Temple's bound for H₇⁶⁺ as a piece of the body-centred cubic lattice

Nuclei 1–7, each of charge 1, are fixed at (0,0,1), (1,1,0), (1,1,2), (2,0,1), (2,2,1), (3,1,0) and (4,2,1), in units of 3/√3. An electron in ℝ³, at distances r₁, …, r₇ from them, has H = −½Δ − 1/r₁ − … − 1/r₇ in atomic units. We enclose its ground energy E from a trial function's mean ⟨H⟩ and variance σ².

Bounds are rounded outwards (lower ones down, upper ones up), and gaps come from the printed numbers. Each basis's ⟨H⟩ and Eckart's numerator are rounded up, and ρ and Eckart's denominator down.

The point group is C₁, and no two sites are equivalent. The distances, which the sums use unrounded, are
site | to 1 | to 2 | to 3 | to 4 | to 5 | to 6 | to 7 | others' charge/distance, summed | ⟨H⟩ in its 1s orbital
1 | 0 | 3 | 3 | 3.46 | 4.90 | 5.74 | 7.75 | 1.46 | −1.95
2 | 3 | 0 | 3.46 | 3 | 3 | 3.46 | 5.74 | 1.75 | −2.24
3 | 3 | 3.46 | 0 | 3 | 3 | 4.90 | 5.74 | 1.67 | −2.16
4 | 3.46 | 3 | 3 | 0 | 3.46 | 3 | 4.90 | 1.78 | −2.27
5 | 4.90 | 3 | 3 | 3.46 | 0 | 3 | 3.46 | 1.78 | −2.27
6 | 5.74 | 3.46 | 4.90 | 3 | 3 | 0 | 3 | 1.67 | −2.16
7 | 7.75 | 5.74 | 5.74 | 4.90 | 3.46 | 3 | 0 | 1.30 | −1.80

If ρ is at most the next level, then ⟨(H−E)(H−ρ)⟩ ≥ 0, so E ≥ ⟨H⟩ − σ²/(ρ − ⟨H⟩) once ⟨H⟩ < ρ. Birman–Schwinger with N Sturmian shells on each of the 7 sites and a bounded tail certifies these floors under the first three levels:
N | lowest | second | third | time
2 | −4.51 | −4.51 | −4.50 | 30 ms
4 | −2.74 | −2.58 | −2.53 | 80 ms
6 | −2.58 | −2.31 | −2.24 | 0.4 s
8 | −2.551 | −2.257 | −2.191 | 2.8 s
So take ρ = −2.26.

As a first trial function u, add up
3e^(−0.6r₁²);
e^(−0.08r₂²) + 9e^(−0.6r₂²);
6e^(−0.6r₃²);
e^(−0.08r₄²) + 10e^(−0.6r₄²);
e^(−0.08r₅²) + 10e^(−0.6r₅²);
6e^(−0.6r₆²);
e^(−0.6r₇²).
With T = −½Δ and V = T − H, normalized u has ⟨T⟩ = 0.348, ⟨V⟩ = 2.739, ‖Tu‖² = 0.464, 2⟨Tu,Vu⟩ = 2.518 and ⟨V²⟩ = 8.216. So ⟨H⟩ is in [−2.391, −2.390] and σ² = ‖Hu‖² − ⟨H⟩² ≈ 0.464 − 2.518 + 8.216 − 5.717, from unrounded integrals, is at most 0.445, which gives E ≥ −2.391 − 0.445/0.13 ≥ −5.82.

Now give each site Gaussians with exponents 0.015×2.5ʲ, j = 0–31 for s, 1–10 for p, 1–6 for d and 2–4 for f; the interval integrals take 24 s. Temple uses the Ritz vector, and Lehmann's bound is Temple's maximized over the basis, which grows in j or in angular momentum, whichever gives the smaller σ². The split is the percentage of σ² within 0.15 of a site, from 0.15 to 1.5, and beyond 1.5 (uncertified).
basis | size | ⟨H⟩ | σ² ≤ | split | Temple | Lehmann | its gap/(−E)
s, j≤3 | 28 | −2.422 | 0.329 | 29/50/21 | −4.46 | −4.38 | 77%
sp, j≤3 | 91 | −2.480 | 0.231 | 37/53/10 | −3.53 | −3.47 | 39%
sp, j≤6 | 175 | −2.533 | 0.180 | 83/14/3 | −3.20 | −3.07 | 21%
sp, j≤10 | 287 | −2.535 | 0.0450 | 80/10/10 | −2.70 | −2.69 | 6.1%
sp, j≤15 | 322 | −2.5355 | 0.0127 | 32/34/34 | −2.582 | −2.575 | 1.6%
spd, j≤15 | 532 | −2.5389 | 0.00446 | 87/6/7 | −2.555 | −2.554 | 0.59%
spd, j≤20 | 567 | −2.53892 | 0.000992 | 43/28/29 | −2.5425 | −2.5419 | 0.12%
spdf, j≤20 | 714 | −2.53903 | 0.000412 | 95/2/3 | −2.5406 | −2.5405 | 0.058%
spdf, j≤25 | 749 | −2.539034 | 6.53×10⁻⁵ | 67/16/17 | −2.53927 | −2.53925 | 0.0085%
spdf, j≤31 | 791 | −2.5390342 | 2.82×10⁻⁵ | 23/38/39 | −2.539136 | −2.539111 | 0.0030%
In the last row Temple's bound is 2.82×10⁻⁵/0.279 ≈ 0.00010 under ⟨H⟩, and beats the Sturmian floor −2.551.

Raising the top exponent from 1.4×10⁶ to 1.3×10⁸ divides σ² by 6.3 and lifts Temple's bound by 0.0013, while the unrounded ⟨H⟩ moves by less than 10⁻⁹. A missing cusp costs variance in proportion to (charge × ψ)² at the site. The best ψ has |ψ| = 0.069 at {1}, |ψ| = 0.24 at {2}, |ψ| = 0.17 at {3}, |ψ| = 0.27 at {4}, |ψ| = 0.25 at {5}, |ψ| = 0.15 at {6} and |ψ| = 0.023 at {7}, which, counting every site, predicts shares of 2%, 23%, 12%, 29%, 25%, 9% and <1%; within 0.15 of the sites, the row spdf, j≤20 has 2%, 24%, 11%, 29%, 25%, 9% and <1%.

Leaving out some of the 791 functions moves the two unrounded bounds as follows:
left out | ⟨H⟩ rises by | Lehmann falls by
j>10 | 9.5×10⁻⁶ | 0.12
exponents up to 0.0375 | 2.0×10⁻⁷ | 2.7×10⁻⁶
p | 0.0014 | 0.024
d | 0.0018 | 0.013
f | 0.00011 | 0.0014
those on {1} | 0.00077 | 0.0026
those on {2} | 0.0085 | 0.026
those on {3} | 0.0043 | 0.0098
those on {4} | 0.010 | 0.028
those on {5} | 0.0094 | 0.015
those on {6} | 0.0033 | 0.0054
those on {7} | 0.00010 | 0.00060

The second level's floor from N = 4, −2.58, is under E itself and can't serve as ρ. With ρ = −2.31 from N = 6, Temple's last gap would be 0.00012 in place of 0.00010. Lehmann's method with two levels under ρ = −2.2 gives E ≥ −2.539098. Its floor for the second level, with the second Ritz value, puts that level in [−2.2375, −2.2363], which is [0.3015, 0.3028] above E. By Eckart's inequality, at most (⟨H⟩ − E)/(ρ − E) ≤ 6.4×10⁻⁵/0.279 ≤ 0.00023 of the last Ritz vector's squared norm lies outside the true state. Altogether −2.539098 ≤ E ≤ −2.5390342.